Counting the bound states of a sech-type well in two-dimensional hyperbolic space

(a) A particle in two-dimensional hyperbolic space of curvature −1 has H = −∇² + V with V = sech²r − 8 sech⁴r (ħ²/2m = 1), where r is the distance from a fixed point. How many levels E₀ < E₁ < … lie below the continuum among radial states? Also enclose the highest of them.
(b) As in (a), with V = 2 sech²r − 8 sech⁴r.

Bounds are rounded outwards (lower ones down, upper ones up). Gaps and percentages come from the rounded numbers as printed.

(a) All levels below are those among radial states. Here ∇²ψ = ψ″ + ψ′ coth r, with weight sinh r. Put y = sech²r ∈ (0, 1], so that y′ = −2y tanh r, tanh²r = 1 − y and V = y − 8y². The continuum starts at 1/4, which is also the min–max value of any level that doesn't exist.

The Pöschl–Teller potential V₀ = −35y/4 has levels eₙ = 1/4 − (2 − 2n)² for n < 1, and a continuum from 1/4. Since
  V − V₀ = 39y/4 − 8y² = y(39/4 − 8y) ≥ 0
min–max gives E₁ ≥ 1/4. So there is at most one level among radial states.

The state ψ = (sech r)^a has ⟨yⁿ⁺¹⟩/⟨yⁿ⟩ = (2a + 2n − 1)/(2a + 2n + 1), and kinetic energy 2a²/(2a + 1). So ⟨H⟩ = 2a²/(2a + 1) + (2a − 1)/(2a + 1) − 8(2a − 1)/(2a + 3), which has a minimum near a = 2.32, and a = 5/2 gives E₀ ≤ 25/12 + 2/3 − 4 = −5/4 = −1.25. That is below 1/4, so the count among radial states is exactly one.

For real W(r), integrating ‖ψ′ + Wψ‖² by parts gives H = A†A + U, with A = d/dr + W and U = V + div W − W², where div W = W′ + W coth r. As A†A ≥ 0, E₀ ≥ inf U, and a number lies under U if the difference can be written with no negative term. With W = (a + by) tanh r, U = a − a² + (a² − 2ab + a − b + 1)y + (2ab − b² + 3b − 8)y² + b²y³, and inf U is largest near a = 1.75 and b = 1.13. For W = (7/4 + 9y/8) tanh r,
  div W = 7/4 + 5y/8 + 27y²/8 and W² = 49/16 + 7y/8 − 171y²/64 − 81y³/64
  U = −21/16 + 3y/4 − 125y²/64 + 81y³/64
  U + 33/25 = 3/400 + 3y/4 − 125y²/64 + 81y³/64 = (81/64)y(y − 125/162)² + (3/400 − 73y/20736) ≥ 0
so E₀ ≥ −33/25 = −1.32.

So −1.320 ≤ E₀ ≤ −1.250, a gap of 4.6% of its binding energy (1.53). Numerically (uncertified) E₀ ≈ −1.2807. On the same scale the lower bound misses it by 2.6%, and the upper by 2.0%.

(b) Put y = sech²r ∈ (0, 1], so that y′ = −2y tanh r, tanh²r = 1 − y and V = 2y − 8y².

The Pöschl–Teller potential V₀ = −6y has levels eₙ = 1/4 − (3/2 − 2n)² for n < 3/4, and a continuum from 1/4. Since
  V − V₀ = 8y − 8y² = 8y(1 − y) ≥ 0
min–max gives E₁ ≥ 1/4. So there is at most one level among radial states.

Take ψ = (1 + y)φ with φ = (sech r)^(3/2), so that ψ′/φ = (−3/2 − 7y/2) tanh r. Averaging over the normalized φ², ⟨yⁿ⁺¹⟩/⟨yⁿ⟩ = (n + 1)/(n + 2), so ⟨y⟩ = 1/2, ⟨y²⟩ = 1/3, ⟨y³⟩ = 1/4 and ⟨y⁴⟩ = 1/5. Then
  norm = ⟨1 + 2y + y²⟩ = 1 + 1 + 1/3 = 7/3
  kinetic = ⟨9/4 + 33y/4 + 7y²/4 − 49y³/4⟩ = 9/4 + 33/8 + 7/12 − 49/16 = 187/48
  potential = ⟨2y − 4y² − 14y³ − 8y⁴⟩ = 1 − 4/3 − 7/2 − 8/5 = −163/30
and E₀ ≤ (187/48 − 163/30)/(7/3) = −369/560 < −0.6589. That is below 1/4, so the count among radial states is exactly one.

With W = (a + by) tanh r, U = a − a² + (a² − 2ab + a − b + 2)y + (2ab − b² + 3b − 8)y² + b²y³, and inf U is largest near a = 1.48 and b = 1.22. For W = (37/25 + 6y/5) tanh r,
  div W = 37/25 + 7y/25 + 18y²/5 and W² = 1369/625 + 851y/625 − 264y²/125 − 36y³/25
  U = −444/625 + 574y/625 − 286y²/125 + 36y³/25
  U + 444/625 = 574y/625 − 286y²/125 + 36y³/25 = (36/25)y(y − 143/180)² + 43y/4500 ≥ 0
so E₀ ≥ −444/625 = −0.7104.

So −0.7104 ≤ E₀ ≤ −0.6589, a gap of 5.7% of its binding energy (0.911). Numerically (uncertified) E₀ ≈ −0.66135. On the same scale the lower bound misses it by 5.4%, and the upper by 0.27%.